Raising a lower bound one Pauli string at a time: 12 electrons in 10 orbitals of methyl vinyl ketone with its C3–C4 bond stretched to 2.25 Å

Methyl vinyl ketone (C₄H₆O, SMILES C=CC(C)=O, with its heavy atoms numbered from the left), with its C3–C4 bond stretched from 1.51 to 2.25 Å. Its heavy atoms lie in the xy plane. Bond lengths in Å: C1–C2 1.33; C2–C3 1.48; C3–O 1.21. We keep 12 electrons in 10 localized RHF/6-31G orbitals, and freeze the other 26. Filled in the mean field: 1 = sp(O), 2 = σ(C2–C3), 3 = πz(C3–O), 4 = p(O), 5 = σ(C3–C4), 6 = πz(C1–C2). Empty: 7 = σ*(C3–C4), 8 = πz*(C1–C2), 9 = πz*(C3–O), 10 = σ*(C2–C3).

We keep only the states in which each of the orbital pairs (2, 10), (3, 9), (5, 7) and (6, 8) holds one up and one down electron. Orbitals 1 and 4 stay full. Each electron is then a qubit, which is 0 in the first orbital of its pair and 1 in the second. Qubits 1, 2, 3 and 4 are the pairs' up electrons, and 5, 6, 7 and 8 their down electrons. Leaving out states can only raise the energy, so a lower bound for these qubits is not one for the whole active space. In Pauli strings, with rounded coefficients in millihartree and without its constant or any very small terms, H is defined as the average of this sum and its image under the exchange of qubits 1 ↔ 5, 2 ↔ 6, 3 ↔ 7 and 4 ↔ 8:
−15 X1 − 1029 Z1 + 68 X2 − 433 Z2 + 41 X3 − 348 Z3 − 3 X4 − 342 Z4 − 32 X1X2 + 13 X1Z2 + 2 Y1Y2 + 6 Z1X2 − 4 Z1Z2 − 72 X1X3 + 2 X1Z3 + 4 Y1Y3 + 2 Z1Z3 − 40 X1X4 − 8 X1Z4 + 3 Y1Y4 + 5 Z1X4 + 150 X1X5 − 17 X1Z5 + 14 Z1Z5 − 63 X1X6 + 31 X1Z6 + 12 Z1X6 − 4 Z1Z6 − 83 X1X7 + 6 X1Z7 + 2 Z1Z7 − 71 X1X8 − 12 X1Z8 + 3 Z1Z8 + 47 X2X3 + 14 X2Z3 − 25 Z2X3 − 5 Z2Z3 − 35 X2X4 − 4 X2Z4 + 4 Y2Y4 + 14 Z2X4 + 3 Z2Z4 + 152 X2X6 − 121 X2Z6 + 30 Z2Z6 + 71 X2X7 + 20 X2Z7 − 39 Z2X7 − 7 Z2Z7 − 28 X2X8 + 5 X2Z8 + 22 Z2X8 − 2 Z2Z8 − 21 X3X4 + 3 X3Z4 − 3 Z3X4 + 154 X3X7 + 18 X3Z7 + 10 Z3Z7 − 22 X3X8 + 4 X3Z8 − 3 Z3X8 + 134 X4X8 − 30 X4Z8 + 8 Z4Z8

E₀ is the lowest eigenvalue of this H. Its energy is linear in the moments, the expectation values of Pauli strings. As H is real, we can take the state to be real, so that strings with an odd number of Y's have moment zero. We also average the state over the exchange, so that a string and its image have the same moment. Minimizing ⟨H⟩ over all values of the moments that meet a chosen set of necessary conditions is a semidefinite program, and gives a lower bound (the moment or sum-of-squares hierarchy, or bootstrap).

The conditions that we impose are:
- Box bounds: every moment is within ±1.
- The square O†O has ⟨O†O⟩ ≥ 0 for every real combination O of the operators in a chosen basis, so that their moment matrix ⟨A†B⟩ is positive semidefinite. The basis can hold 1 and any string on one or two qubits, times i if it has an odd number of Y's. Products follow from X² = Y² = Z² = 1, XY = iZ, YZ = iX and ZX = iY. A moment enters the program when it first appears in H or in a condition, so a larger basis can bring new unknowns. So we test a candidate on the known part of its matrix, leaving out the operators whose products with it are new moments.

This H is small enough to diagonalize, so we do that first. To make a trial state, we take the main kets of the exact lowest state, and optimize and round their amplitudes. This trial state, which we don't normalize, gives an upper bound. Its kets give the qubits in order, with Z = 1 on 0 and Z = −1 on 1.
ψ = 100|00000000⟩ − 20|00100010⟩ − 19|00010001⟩ − 17|01000100⟩ − 7|10001000⟩ + 4|01000000⟩ + 4|00000100⟩ − 4|00100100⟩ − 4|01000010⟩ + 4|01100110⟩ + 4|00110011⟩ + 3|01010101⟩ + 2|01010000⟩ + 2|01001000⟩ + 2|00101000⟩ + 2|00011000⟩ + 2|10000100⟩ + 2|10000010⟩ + 2|10101010⟩ + 2|10000001⟩ + 2|00000101⟩ − |00100000⟩ + |10100000⟩ + |01100100⟩ + |11001100⟩ − |00000010⟩ − |01100010⟩ + |00001010⟩ + |01000110⟩ − |00100110⟩ + |10011001⟩ − |01110111⟩
Its energy is U ≈ −2203.144, and its correlation energy, counted from its first ket, is 101. By the gap we mean U minus the lower bound, and by a gain or loss a rise or fall of the lower bound. We also use E₀ to judge our progress and decide when to stop.

We start with these operators in the basis:
Basis: 1, X1, iY1, Z1, X2, iY2, Z2, X3, iY3, Z3, X4, iY4, Z4, X5, iY5, Z5, X6, iY6, Z6, X7, iY7, Z7, X8, iY8, Z8
The bound is then −2219.25.

At each step we look for single operators or small groups that would rule out the current minimizer, and shortlist them, mainly by cheap estimates that use ψ. We try each candidate by solving again, and keep the one that raises the bound most per operator. Those that we show or work through are picked afterwards: the winner, and a sample that favours large gains and violations. Choices are made before rounding, and ties or very near ties are broken arbitrarily. Gains, losses and computed bounds follow from the rounded gaps, so a very small gain or loss shows as zero. Moments, matrix entries, weights and other diagnostics are each rounded from unrounded values, so they can disagree in the last digits, or show as zero when small. Numbers are computed in floating point unless they are called proved. Proved bounds are rounded outwards, and the windows between them come from the printed numbers, as do percentages. By the minimizer we mean the optimal moments, taken near their analytic centre if they aren't unique.

The dual solution is a certificate: it writes ⟨H⟩ as the bound plus nonnegative terms, such as weighted squares. A term's slack is its value in ψ, so the slacks add up to the gap and show where the bound, or ψ, falls short. In a tight certificate, an operator's square can therefore have a large weight only if the operator nearly annihilates ψ. A certificate's split into squares isn't unique, so squares that we quote in different places can come from different splits. If a square averages to −v at the minimizer, forcing it up to zero should raise the bound by about kv²/2, where k is its stiffness. A new operator often gains more than that, since it allows other squares too. One extra solve gives the stiffness of every square: 1/k = gᵀ(∇²Φ)⁻¹g, where g is the gradient of that average with respect to the independent moments, and Φ = −μ Σ log det is the interior-point solver's barrier, summed over the blocks and scalar inequalities, at the central path's point with μ = gap/200.

Step 1. The gap is 16.11. We try 29 candidates, and show 10.
Terms with most slack, taking at most one from each block: the square of X2 + X6 + 0.64 iY2 + 0.64 iY6 + … with weight 70 has 6.5.
(a) The minimizer has ⟨Z2Z8⟩ = 1.00 (0.87 in ψ) and ⟨Y4Y8⟩ = 0.40. For O = Z4 − 0.9 Z6 + 0.4 iX4Y8,
⟨O†O⟩ = 1.97 − 1.8⟨Z2Z8⟩ − 0.8⟨Y4Y8⟩ = 1.970 − 1.800 − 0.320 = −0.150, against 0.11 in ψ.
Adding iX4Y8 would bring in 6 new moments, and give the enlarged matrix the lowest eigenvalue −0.21, whose eigenvector's square has stiffness 310, which suggests a gain of 6.8. It gains 2.90.
(b) The minimizer has ⟨Z2Z6⟩ = 0.65 (0.99 in ψ), ⟨Z2⟩ = 0.91, ⟨X2X6⟩ = −0.41 and ⟨Y2Y6⟩ = 0.41. For O = Z2 + Z6 + 0.7 iX2Y6 − 1.6,
⟨O†O⟩ = 5.05 + 2⟨Z2Z6⟩ − 1.4⟨Y2Y6⟩ − 6.4⟨Z2⟩ + 1.4⟨X2X6⟩ = 5.05 + 1.30 − 0.57 − 5.82 − 0.57 = −0.61, against 0.11 in ψ.
Adding iX2Y6 would bring in 6 new moments, and give eigenvalue −0.22 and stiffness 370, so we expect 9.0. It gains 6.85.
Gains from other candidates: X2Z4, X2Z6 and Z2X6 → 6.38; Z2Z4 → 0.59; X2X6 → 6.46; X2Z6 → 6.12; iY2X6 → 6.85; Z2X6 → 6.12; iX3Y7 → 3.27; iY3X7 → 3.27.
We keep iX2Y6.

Step 2. The gap is 9.26. We try 30 candidates, and show 9.
Terms with most slack: the square of X2 + 0.94 Z7 + 0.94 X7 − 1.8 + … with weight 5.7 has 3.1.
(a) The minimizer has ⟨Z3Z7⟩ = 0.62 (0.99 in ψ), ⟨Z3⟩ = 0.90, ⟨X3X7⟩ = −0.43 and ⟨Y3Y7⟩ = 0.43. For O = iY3 + 0.6 X3 − 0.6 iY3Z7 + 0.5 X7,
⟨O†O⟩ = 1.97 − 2.4⟨Z3⟩ + 0.72⟨Z3Z7⟩ + 0.6⟨X3X7⟩ − 0.6⟨Y3Y7⟩ = 1.97 − 2.16 + 0.45 − 0.26 − 0.26 = −0.26, against 0.019 in ψ.
Adding iY3Z7 would bring in 7 new moments, and give eigenvalue −0.13 and stiffness 910, so we expect 7.7. It gains 3.29.
(b) The minimizer has ⟨Z3Z4⟩ = 1.00 (0.85 in ψ). For O = Z7 − 0.9 Z8 + 0.4 iY3X7,
⟨O†O⟩ = 1.97 − 1.8⟨Z3Z4⟩ − 0.8⟨Y3Y7⟩ = 1.970 − 1.800 − 0.344 = −0.174, against 0.12 in ψ.
Adding iY3X7 would bring in 7 new moments, and give eigenvalue −0.23 and stiffness 390, so we expect 10, except that a gain can't exceed the gap. It gains 3.19.
Gains from other candidates: iX3Y7 → 3.19; X3Z7 → 3.26; Y3Y7 → 3.05; Z3X7 → 3.25; iZ3Y7 → 3.29; X4X8 → 2.39; Y4Y8 → 2.43.
We keep iY3Z7.

Step 3. The gap is 5.97. We try 30 candidates, and show 7.
Terms with most slack: the square of X4 + 0.99 X8 + 0.66 iY4 + 0.7 + … with weight 23 has 2.6.
(a) The minimizer has ⟨Z4Z8⟩ = 0.68 (1.00 in ψ), ⟨Z4⟩ = 0.92, ⟨X4X8⟩ = −0.39 and ⟨Y4Y8⟩ = 0.40. For O = iY4 + 0.6 X4 − 0.6 iY4Z8 + 0.4 X8,
⟨O†O⟩ = 1.88 − 2.4⟨Z4⟩ + 0.72⟨Z4Z8⟩ + 0.48⟨X4X8⟩ − 0.48⟨Y4Y8⟩ = 1.88 − 2.21 + 0.49 − 0.19 − 0.19 = −0.22, against 0.018 in ψ.
Adding iY4Z8 would bring in 8 new moments, and give eigenvalue −0.11 and stiffness 1000, so we expect 6.1, except that a gain can't exceed the gap. It gains 2.51.
(b) The minimizer has ⟨Z1Z4⟩ = 0.971 (0.92 in ψ). For O = Z4 − 0.9 Z1 + 0.4 iX4Y8,
⟨O†O⟩ = 1.97 − 1.8⟨Z1Z4⟩ − 0.8⟨Y4Y8⟩ = 1.970 − 1.748 − 0.320 = −0.098, against 0.027 in ψ.
Adding iX4Y8 would bring in 8 new moments, and give eigenvalue −0.19 and stiffness 340, so we expect 6.1, except that a gain can't exceed the gap. It gains 2.48.
Gains from other candidates: iY1Z5 → 0.71; Z1X8, Z4X8 and Z5X8 → 2.62; iY3X7 → 0.04; iY4X8 → 2.48; Z4X8 → 2.50.
We keep iY4Z8. The new certificate has iY4Z8 in the square of X8 + 0.81 iY8 + 0.35 X4 − 0.31 iY4Z8 + …, with weight 99.

Step 4. The gap is 3.46. We try 30 candidates, and show 13.
Terms with most slack: the square of X1 + 0.96 X5 − 0.85 X2 + 0.85 iY1 + … with weight 56 has 0.9.
(a) The minimizer has ⟨Z3Z4⟩ = 0.950 (0.85 in ψ) and ⟨Y3Y7⟩ = 0.392. For O = Z7 − 0.9 Z8 + 0.4 iY3X7,
⟨O†O⟩ = 1.97 − 1.8⟨Z3Z4⟩ − 0.8⟨Y3Y7⟩ = 1.970 − 1.710 − 0.314 = −0.054, against 0.12 in ψ.
Adding iY3X7 would bring in 8 new moments, and give eigenvalue −0.071 and stiffness 2.9, so we expect 0.01. It gains 0.05. The new minimizer satisfies this square mainly by moving ⟨Z3Z4⟩ from 0.950 to 0.872.
(b) The minimizer has ⟨Z1Z5⟩ = 0.944 (1.00 in ψ), ⟨Z1⟩ = 0.985, ⟨X1X5⟩ = −0.15 and ⟨Y1Y5⟩ = 0.15. For O = Z1 + Z5 + 0.3 iX1Y5 − 1.9,
⟨O†O⟩ = 5.7 + 2⟨Z1Z5⟩ − 0.6⟨Y1Y5⟩ − 7.6⟨Z1⟩ + 0.6⟨X1X5⟩ = 5.700 + 1.888 − 0.090 − 7.486 − 0.090 = −0.078, against 0.017 in ψ.
Adding iX1Y5 would bring in 9 new moments, and give eigenvalue −0.016 and stiffness 7100, so we expect 0.91. It gains 0.59.
Gains from other candidates: iY1Z4 and iY1Z8 → 0.11; X1X5 → 0.33; X1Z5 → 0.44; iY1X5 → 0.59; iY1Z5 → 0.48; Z1X5 → 0.45; iZ1Y5 → 0.48; X2Z3 and iY2Z3 → 0.12; iY3Z4 → 0.03; iX3Y7 → 0.05; iZ3Y7, iZ4Y7 and iY7Z8 → 0.07.
We keep iX1Y5.

Step 5. The gap is 2.869. We try 30 candidates, and show 8.
The off-diagonal moments that lower the minimizer's energy most, relative to ψ, are ⟨X2Z6⟩ = 0.102 (0.089 in ψ; coefficient −121 in ⟨H⟩, counting every term with this moment), ⟨X4Z8⟩ = 0.036 (0.001 in ψ; coefficient −30 in ⟨H⟩), ⟨X3X7⟩ = −0.390 (−0.384 in ψ; coefficient 154 in ⟨H⟩) and ⟨X2X6⟩ = −0.331 (−0.326 in ψ; coefficient 152 in ⟨H⟩).
add | lowest eigenvector of the enlarged matrix | eigenvalue −v | eigenvector's square in ψ | k | kv²/2 | gain
X1Z5 | 0.7 X1 + 0.5 iY1 − 0.3 iY5 − 0.2 X1Z5 + … | −0.00054 | 0.00063 | 65000 | 0.009 | 0.031
Z1X5 | 0.7 X5 + 0.5 iY5 − 0.3 iY1 − 0.2 Z1X5 + … | −0.00053 | 0.00063 | 65000 | 0.009 | 0.034
Z2Z3 | 0.5 Z2 + 0.5 Z3 − 0.5 Z2Z3 − 0.5 + … | −0.019 | 0.0068 | 330 | 0.060 | 0.043
iY2Z7 | 0.5 iY2 + 0.4 iY3Z7 + 0.4 X3 − 0.2 iY2Z7 + … | −0.0037 | 0.0039 | 9900 | 0.068 | 0.139
iX3Y7 | 0.5 Z3 + 0.5 Z7 + 0.4 iX3Y7 − 0.4 Z4 + … | −0.075 | 0.072 | 2.5 | 0.007 | 0.047
X3Z7 | 0.6 X3Z7 + 0.4 iY3 + 0.4 iY3Z7 + 0.4 X3 + … | −0.0030 | 0.0018 | 29000 | 0.13 | 0.166
iY3X7 | 0.5 Z7 + 0.5 Z3 + 0.4 iY3X7 − 0.4 Z4 + … | −0.075 | 0.072 | 2.5 | 0.007 | 0.041
Z3X7 | 0.6 X3 + 0.5 iY3 + 0.5 iY7 + 0.4 Z3X7 + … | −0.0017 | 0.0020 | 73000 | 0.11 | 0.157
We keep X3Z7.

Step 6. The gap is 2.703. We try 30 candidates, and show 6.
add | eigenvector | −v | in ψ | k | kv²/2 | gain
iY2Z3 | 0.6 iY2 + 0.5 X2 − 0.3 Z2 − 0.2 iY2Z3 + … | −0.0033 | 0.0034 | 8800 | 0.048 | 0.055
Z2Z3 | 0.5 Z2 + 0.5 Z3 − 0.5 Z2Z3 − 0.5 + … | −0.019 | 0.0066 | 270 | 0.049 | 0.039
iY2Z7 | 0.5 iY2 − 0.4 Z2 − 0.2 iY2Z7 + 0.4 + … | −0.0034 | 0.0035 | 9700 | 0.056 | 0.058
iX3Y7 | 0.5 Z3 + 0.5 Z7 + 0.4 iX3Y7 − 0.4 Z4 + … | −0.075 | 0.071 | 2.1 | 0.006 | 0.015
iY3X7 | 0.5 Z7 + 0.5 Z3 + 0.4 iY3X7 − 0.3 Z4 + … | −0.075 | 0.071 | 2.1 | 0.006 | 0.018
X4Z8 | 0.6 X4Z8 + 0.4 iY4 + 0.4 iY4Z8 + 0.3 X4 + … | −0.0016 | 0.0030 | 36000 | 0.046 | 0.085
We keep X4Z8. The new certificate has X4Z8 in the square of iY8 + 0.79 X8 + 0.72 X4Z8 + 0.37 iY4Z8 + …, with weight 76, and its cross terms with X4Z8 supply 109 of the coefficient 134 of ⟨X4X8⟩ in ⟨H⟩.

With 6 operators added, the bound is −2205.762 and the gap is 2.618. We stop here, because little is left to gain in this way.

To see which of the first 5 choices still matter, we take each out of the final basis in turn:
operators | gain when added | loss if removed now
iX2Y6 | 6.85 | 6.27
iY3Z7 | 3.29 | 0.149
iY4Z8 | 2.51 | 0.069
iX1Y5 | 0.59 | 0.60
X3Z7 | 0.166 | 0.160

The sum-of-squares certificate for the conditions that we chose, rounded to rational numbers and verified in exact arithmetic, proves E₀ ≥ −2205.762. These are some of its main squares:
weight | operator | slack
268 | X1 + 0.97 iY1 + 0.27 X5 + 0.13 iY5 + … | 0.46
217 | iY5 + 0.99 X5 − 0.14 iY1 − 0.14 + … | 0.29
170 | X2 + 0.92 iY2 + 0.39 X6 + 0.37 + … | 0.56
156 | iY7 + 0.96 X7 + 0.38 X3Z7 + 0.08 iY3 + … | 0.36
134 | iY8 + 0.94 X8 + 0.41 X4Z8 + 0.06 iY4 + … | 0.55
24 | iY4Z8 + 0.8 X4Z8 − 0.46 X8 − 0.41 iY4 + … | 0.09
To see why X1 and iY1 go together, note that X1|00000000⟩ = −iY1|00000000⟩. So this ket of ψ is annihilated by X1 + iY1. Its square averages to 0.024 in ψ, against 1.0 for X1 alone.
Note that iY5|00000000⟩ = −X5|00000000⟩. So this ket of ψ is annihilated by iY5 + X5. Its square averages to 0.024 in ψ, against 1.0 for iY5 alone.
Note that X2|00000000⟩ = −iY2|00000000⟩. So this ket of ψ is annihilated by X2 + iY2. Its square averages to 0.13 in ψ, against 1.0 for X2 alone.

With the trial state, we have proved −2205.762 ≤ E₀ ≤ −2203.143, a window of 2.619, or 2.6% of ψ's correlation energy. Our earlier diagonalization gave E₀ ≈ −2205.105, so the lower bound is off by 0.657 and the upper by 1.962.